LiHe⁴⁺ at a bond length of 0.3 in a magnetic field of 10, m = −1: from a local energy fitted at a few configurations to a proof

An electron moves around two fixed nuclei on the z axis: A, of charge 3, at z = −0.15, and B, of charge 2, at z = 0.15. Its distances are a from A, b from B and ρ from the axis. A magnetic field of strength 10 is parallel to z. In the symmetric gauge, and with spin left out, it adds 10²/8 times the squared distance from the axis, and 10/2 times the angular momentum about it. E is the lowest level with angular momentum −1 about the z axis. In atomic units, without the constant Coulomb energy between A and B,
  H = −∇²/2 + V, with V = −3/a − 2/b − 5 + 25ρ²/2.
A large variational calculation gives E ≈ −2.74220 (computed), and the continuum for this symmetry starts at 5. The task is to prove a lower bound without a basis set.

Use the prolate spheroidal coordinates λ = 10(a + b)/3 and μ = 10(a − b)/3, and let p = λ² − μ², so that λ ≥ 1, −1 ≤ μ ≤ 1 and V = 9(1 − μ²)(λ² − 1)/32 − 5 − 100λ/(3p) + 20μ/(3p). The lowest state is unique and has no nodes beyond those that its symmetry forces, so it is χ times a function of λ and μ, where χ = x − iy. As ∇²χ = 0, ∇²(χf) = χΔf, where Δf = ∇²f + 2∇χ·∇f/χ. Then
  |∇λ|² = 400(λ² − 1)/(9p), |∇μ|² = 400(1 − μ²)/(9p), ∇λ·∇μ = 0, Δλ = 1600λ/(9p), Δμ = −1600μ/(9p).

The local energy of φ = χ exp(−S) is
  W = Hφ/φ = V + ΔS/2 − |∇S|²/2.
For any state ψ of this form, integration by parts gives ⟨ψ|H − W|ψ⟩ = ∫|∇ψ − ψ∇φ/φ|²/2 ≥ 0, so E ≥ inf W (Barta's inequality). Here S must be finite inside the region. It may have cusps, but no kink across a surface, which would add a delta function to W. It is easy to choose the coefficients that maximize the lowest W on a sample of configurations, but that proves nothing, since the optimum tends to push W down wherever it is not sampled. So minimize W numerically to find a counterexample, a simple configuration where W is lower, add it to the sample, and optimize again. The coefficients are rounded one at a time, optimizing the rest again. Rounding can lower W a little. The final bound is a round number just below inf W, and its gap to E comes from the printed numbers. Where W can diverge, the constraint is that its leading coefficient is not negative. Limits are for ε → 0⁺.

Take S = αλ + βμ + γλ²(1 − μ²) + δ(1 − μ²)(λ² − 1)/(5 + λ), for which
  ∂S/∂λ = α + 2γλ(1 − μ²) + 2δλ(1 − μ²)/(5 + λ) − δ(1 − μ²)(λ² − 1)/(5 + λ)²,
  ∂S/∂μ = β − 2γλ²μ − 2δμ(λ² − 1)/(5 + λ),
  ΔS = 800γ(1 − μ²)(λ² − 1)/(9p) + 1600αλ/(9p) − 1600βμ/(9p) + 800γλ²(1 − μ²)/(3p) + 3200γλ²μ²/(9p) + 3200δλ²(1 − μ²)/(9p(5 + λ)) + 3200δμ²(λ² − 1)/(9p(5 + λ)) − 3200δλ(1 − μ²)(λ² − 1)/(9p(5 + λ)²) + 800δ(1 − μ²)(λ² − 1)²/(9p(5 + λ)³).
The last two terms of S were picked by scanning about 55 simple ones, with constants sized from the variational wave function. That scan already optimized S over all configurations, and proved E ≥ −2.906 with
  S = 0.4124λ + 0.09μ + 0.0524λ²(1 − μ²) − 0.246(1 − μ²)(λ² − 1)/(5 + λ).
Here the coefficients are found again from a sample, and the known optimum's gap to E sets how finely to round, and when to stop.

Begin with a sample of typical configurations, drawn at random from the variational wave function and moved to the nearest points of a coarse grid:
  λ = 5, μ = 0 (in the midplane): W ≈ −4.9167 + 17.778α + 176γ + 10.268δ − (4.6188α + 46.188γ + 3.5103δ)² − (0.94281β)²
  λ = 5, μ = −0.5 (0.68 from A): W ≈ −6.8062 + 17.957α + 1.7957β + 178.23γ + 12.089δ − (4.6421α + 34.816γ + 2.646δ)² − (0.82061β + 20.515γ + 1.9695δ)²
  λ = 3, μ = 0 (in the midplane): W ≈ −13.86 + 29.63α + 172.8γ + 15.43δ − (4.444α + 26.67γ + 2.778δ)² − (1.571β)²
  λ = 3, μ = −1 (on the axis, 0.30 from A): W = −200α²/9 + 100α/3 + 100β/9 + 200γ + 200δ/9 − 55/3
  λ = 3, μ = 0.5 (0.38 from B): W ≈ −14.36 + 30.476α − 5.0794β + 179.05γ + 16.984δ − (4.5075α + 20.284γ + 2.1129δ)² − (1.3801β − 12.421γ − 1.3801δ)²

Round 1. The best coefficients for the sample are about δ = −0.33, γ = 0.061, β = 0.08 and α = 0.4013, and the lowest W in it is then −2.780.
A counterexample is λ = 1/ε + 1, μ = 0 (far away, in the midplane), where
  ε²W → 9/32 − 800γ²/9.
With these coefficients that is −0.050, so W → −∞. Add it to the sample.

Round 2. The best coefficients for the sample are about δ = −0.295, γ = 0.0562, β = 0.077 and α = 0.4147, and the lowest W in it is then −2.792.
A counterexample is λ = 500, μ = 0 (in the midplane), where
  W ≈ 70307.2 + 0.177778α + 177.778γ + 0.0897609δ − (4.71404α + 4714.04γ + 4.71359δ)² − (0.00942809β)².
With these coefficients that is −169. Add it to the sample.

Round 3. The best coefficients for the sample are about δ = −0.295, γ = 0.0561, β = 0.078 and α = 0.4155, and the lowest W in it is then −2.793.
A counterexample is λ = 200, μ = 0 (in the midplane), where
  W ≈ 11244.55 + 0.4444444α + 177.7767γ + 0.2275177δ − (4.713986α + 1885.595γ + 4.711294δ)² − (0.02357023β)².
With these coefficients that is −55.8. Add it to the sample.

Round 4. The best coefficients for the sample are about δ = −0.293, γ = 0.0559, β = 0.077 and α = 0.4155, and the lowest W in it is then −2.795.
A counterexample is λ = 91, μ = 0 (in the midplane), where
  W ≈ 2323.38 + 0.976801α + 177.772γ + 0.512556δ − (4.71376α + 857.904γ + 4.70149δ)² − (0.0518027β)².
With these coefficients that is −22.3. Add it to the sample.

Round 5. The best coefficients for the sample are about δ = −0.291, γ = 0.0556, β = 0.077 and α = 0.4163, and the lowest W in it is then −2.799.
A counterexample is λ = 50, μ = 0 (in the midplane), where
  W ≈ 697.177 + 1.77778α + 177.76γ + 0.962324δ − (4.7131α + 471.31γ + 4.67571δ)² − (0.0942809β)².
With these coefficients that is −11.06. Add it to the sample.

Round 6. The best coefficients for the sample are about δ = −0.288, γ = 0.0552, β = 0.077 and α = 0.417, and the lowest W in it is then −2.802.
A counterexample is λ = 30, μ = 0 (in the midplane), where
  W ≈ 246.733 + 2.96296α + 177.728γ + 1.66133δ − (4.71143α + 282.686γ + 4.61912δ)² − (0.157135β)².
With these coefficients that is −6.39. Add it to the sample.

Round 7. The best coefficients for the sample are about δ = −0.285, γ = 0.0547, β = 0.077 and α = 0.4188, and the lowest W in it is then −2.809.
A counterexample is λ = 20, μ = 0 (in the midplane), where
  W ≈ 105.552 + 4.44444α + 177.667γ + 2.56854δ − (4.70815α + 188.326γ + 4.52736δ)² − (0.235702β)².
With these coefficients that is −4.22. Add it to the sample.

Round 8. The best coefficients for the sample are about δ = −0.281, γ = 0.0542, β = 0.077 and α = 0.4195, and the lowest W in it is then −2.812.
A counterexample is λ = 11, μ = 0 (in the midplane), where
  W ≈ 25.72 + 8.0808α + 177.41γ + 4.8267δ − (4.6945α + 103.28γ + 4.2544δ)² − (0.42855β)².
With these coefficients that is −3.230. Add it to the sample.

Round 9. The best coefficients for the sample are about δ = −0.277, γ = 0.0536, β = 0.077 and α = 0.4209, and the lowest W in it is then −2.820.
A counterexample is λ = 4, μ = 1 (on the axis, 0.45 from B), where
  W = −200α²/9 + 640α/27 − 160β/27 + 5120γ/27 + 1600δ/81 − 121/9.
With these coefficients that is −3.168. Add it to the sample.

Round 10. The best coefficients for the sample are about δ = −0.261, γ = 0.0532, β = 0.058 and α = 0.415, and the lowest W in it is then −2.850.
A counterexample is λ = 4, μ = −1 (on the axis, 0.45 from A), where
  W = −200α²/9 + 640α/27 + 160β/27 + 5120γ/27 + 1600δ/81 − 43/3.
With these coefficients that is −3.047. Add it to the sample.

Round 11. The best coefficients for the sample are about δ = −0.254, γ = 0.05295, β = 0.075 and α = 0.414, and the lowest W in it is then −2.865.
A counterexample is λ = 8, μ = 0 (in the midplane), where
  W ≈ 8.5521 + 11.111α + 177.08γ + 6.6457δ − (4.6771α + 74.833γ + 4.0129δ)² − (0.58926β)².
With these coefficients that is −2.970. Add it to the sample.

Round 12. The best coefficients for the sample are about δ = −0.25, γ = 0.0525, β = 0.074 and α = 0.4145, and the lowest W in it is then −2.870.
A counterexample is λ = 4, μ = −0.6 (0.51 from A), where
  W ≈ −11.081 + 22.734α + 3.4101β + 180.05γ + 14.926δ − (4.6166α + 23.637γ + 2.0792δ)² − (0.9536β + 18.309γ + 1.9072δ)².
With these coefficients that is −2.934. Add it to the sample.

Round 13. The best coefficients for the sample are about δ = −0.245, γ = 0.0524, β = 0.089 and α = 0.412, and the lowest W in it is then −2.891.
A counterexample is λ = 6.7, μ = −0.1 (0.99 from A), where
  W ≈ 2.2295 + 13.27α + 0.19806β + 176.84γ + 7.9496δ − (4.6618α + 61.843γ + 3.806δ)² − (0.70014β + 6.2859γ + 0.52528δ)².
With these coefficients that is −2.918. Add it to the sample.

Round 14. The best coefficients for the sample are about δ = −0.25, γ = 0.0528, β = 0.085 and α = 0.41, and the lowest W in it is then −2.893.
A counterexample is λ = 2, μ = 0 (in the midplane), where
  W ≈ −20.823 + 44.444α + 166.67γ + 20.246δ − (4.0825α + 16.33γ + 2.0829δ)² − (2.357β)².
With these coefficients that is −2.964. Add it to the sample.

Round 15. The best coefficients for the sample are about δ = −0.244, γ = 0.05224, β = 0.089 and α = 0.412, and the lowest W in it is then −2.897.
No configuration is much lower now. With S = 0.412λ + 0.089μ + 0.05224λ²(1 − μ²) − 0.244(1 − μ²)(λ² − 1)/(5 + λ), the inequality W ≥ −2.915, with its denominators cleared, was verified rigorously for all configurations by Bernstein subdivision. That proves E ≥ −2.915, which leaves a gap of 0.17 to the computed E. This bound is worse than the −2.906 that the scan had already proved. Without rounding, the lowest W in the sample could reach −2.893 (computed). So no coefficients can give more than about that, and the rest of the gap needs more terms.